The mixture A₅B₃ in a three-dimensional trap, with Coulomb forces

Five bosons A of mass 3 and three bosons B of mass 1 move in ℝ³, each with p²/2m + ½mx² (ħ = ω = 1). A pair at distance r has V = 0.4/r for AA, V = 0.2/r for AB and V = 0.1/r for BB. E is the ground-state energy.

Bounds, including those on the pairs' levels, are rounded outwards (lower ones down, upper ones up). The gap and its percentage come from the printed numbers.

The total mass is 15 + 3 = 18. Post's identity makes H − 3/2 a sum of pair terms ½wp² + ½kr² + V, with k = mm′/18 and w = (m + m′)²/(18mm′). Bazley's projection certifies their levels.
pair | number | k | w | √(wk) | first order | level ≥
AA | 10 | 1/2 | 2/9 | 0.3333 | 0.5000 + 0.5528 | 0.9676
AB | 15 | 1/6 | 8/27 | 0.2222 | 0.3333 + 0.1954 | 0.5107
BB | 3 | 1/18 | 2/9 | 0.1111 | 0.1667 + 0.0798 | 0.2402
So E ≥ 1.5 + 10 × 0.9676 + 15 × 0.5107 + 3 × 0.2402 = 19.5571.

The internal kinetic energy of A₅ and B₃ can be reshared, since any normalized mix of pᵢ − P/N, pⱼ − P′/N′ and two species' relative momentum is conjugate to r, with P and P′ their total momenta. A share s from N bosons of total mass M gives like pairs w = 4s/M, and n unlike pairs √w = Σ√(s(N − 1)²/Mn) + √((M + M′)²/18MM′n). A gives 0.8 (was 5/6) to AA and 0.2 (was 1/6) to AB; B gives 0.82 (was 5/6) to AB and 0.18 (was 1/6) to BB (0.60 s to optimize).
pair | w, rounded down | √(wk) | first order | level ≥
AA | 0.8 × 4/15 ≥ 0.21333 | 0.3266 | 0.4899 + 0.5585 | 0.9603
AB | [√(0.2 × 16/225) + √(0.82 × 4/45) + √(2/75)]² ≥ 0.30529 | 0.2256 | 0.3384 + 0.1940 | 0.5147
BB | 0.18 × 4/3 ≥ 0.24000 | 0.11547 | 0.1732 + 0.0783 | 0.2457
Now E ≥ 1.5 + 10 × 0.9603 + 15 × 0.5147 + 3 × 0.2457 = 19.5606.

From above take exp(−½Σar²), with a = 0.32 for AA, 0.13 for AB and 0.045 for BB. A pair has ⟨r²⟩ = (3/2)R and ⟨1/r⟩ = 2/√(πR), where R is its resistance in a network of conductances a. Modes within A have stiffness 5 × 0.32 + 3 × 0.13 = 1.99 and within B have stiffness 5 × 0.13 + 3 × 0.045 = 0.785. Energies are rounded up.
pair | R | (3/4)a(1/m + 1/m′) | (3/4)kR | ⟨V⟩ | all such pairs
AA | 2/1.99 ≈ 1.00503 | 0.16000 | 0.37689 | 0.45023 | 9.87120
AB | (4/5)/1.99 + (2/3)/0.785 + 1/1.950 ≈ 1.7641 | 0.13000 | 0.22052 | 0.16992 | 7.80660
BB | 2/0.785 ≈ 2.5478 | 0.06750 | 0.10616 | 0.07070 | 0.73308
With the centre of mass, E ≤ 19.9109.

So 19.5606 ≤ E ≤ 19.9109. The gap 0.3503 is 4.8% of the trial state's Σ|⟨V⟩| = 7.26, and resharing gained little. Gaussians of the unrounded widths overshoot the reshared levels by totals of 0.2602 for AA, 0.0830 for AB and 0.0054 for BB, leaving 0.0017 for the trial state's extra kinetic energy and rounding.

Scaling every V gives:
V for AB | A's share to AB | Post | reshared | upper
0.04/r | 0.18 | 13.683 | 13.683 | 13.704
0.8/r | 0.18 | 35.754 | 35.755 | 38.462